A Delsarte–Yudin test of the axes through a regular simplex with 22 vertices as a ground state of 1/(r² + 1) on ℝP²⁰

N = 22 undirected axes in ℝ²¹ act as classical particles. Two at an angle θ have the distance r = sin θ. The energy E sums 1/(r² + 1) over all 231 pairs, and E₀ is its minimum. The candidate is the axes through the vectors in ℝ²² with 1 entry 21 and 21 entries −1, normalized, in the hyperplane of zero sum.

Bounds are rounded outwards (lower ones down, upper ones up).

Each has squared length 462. Moving j of the positive entries, in C(1, j) C(21, j) ways, lowers the dot product by 484j, so the inner product of the unit vectors is 1 − (22/21)j. For axes these inner products are squared.

With t = cos²θ, a pair has f(t) = 1/(2 − t). The zonal polynomials of ℝP²⁰ are P₁ = (21t − 1)/20, P₂ = (575t² − 138t + 3)/440, P₃ = (1305t³ − 675t² + 75t − 1)/704, … Decimals are calculated from unrounded values, and then rounded.
t | partners n | f | P₁ | P₂ | P₃
1/441 | 21 | 441/881 | −1/21 | 1189/194481 | −0.0011838
So E/N = ½ Σ n f = 9261/1762. The candidate's structure factors S_k = 1 + Σ n P_k are S₁ = 0, S₂ = 10450/9261, S₃ = 442508/453789, so it's a 1-design. Any configuration's S_k are sums of squares, and for h = Σ c_k P_k,
2E/N = 22c₀ − h(1) + Σ n (f − h) + Σ_(k≥1) c_k S_k.
A bound needs h ≤ f and c₁, c₂, … ≥ 0.

Equality needs h to touch f at the candidate's value of t, tangentially. That takes degree 1, which the design's strength covers. At t = 1/441, f = 441/881 and f′ = 194481/776161, so the tangent is h = 397341/776161 + (185220/776161) P₁. The slack f − h = (194481/776161)(t − 1/441)²/(2 − t) is nonnegative on [0, 1).

Hence E₀/N ≥ (22c₀ − h(1))/2 = (22 × 397341/776161 − 582561/776161)/2. Both slack sums vanish exactly on the candidate, so it is a ground state, and 5.255959 ≤ E₀/N ≤ 5.255960. Newton's products have no negative coefficient on P₁, P₂, …, so the proof works for every f with nonnegative derivatives: the candidate is universally optimal in Cohn and Kumar's sense.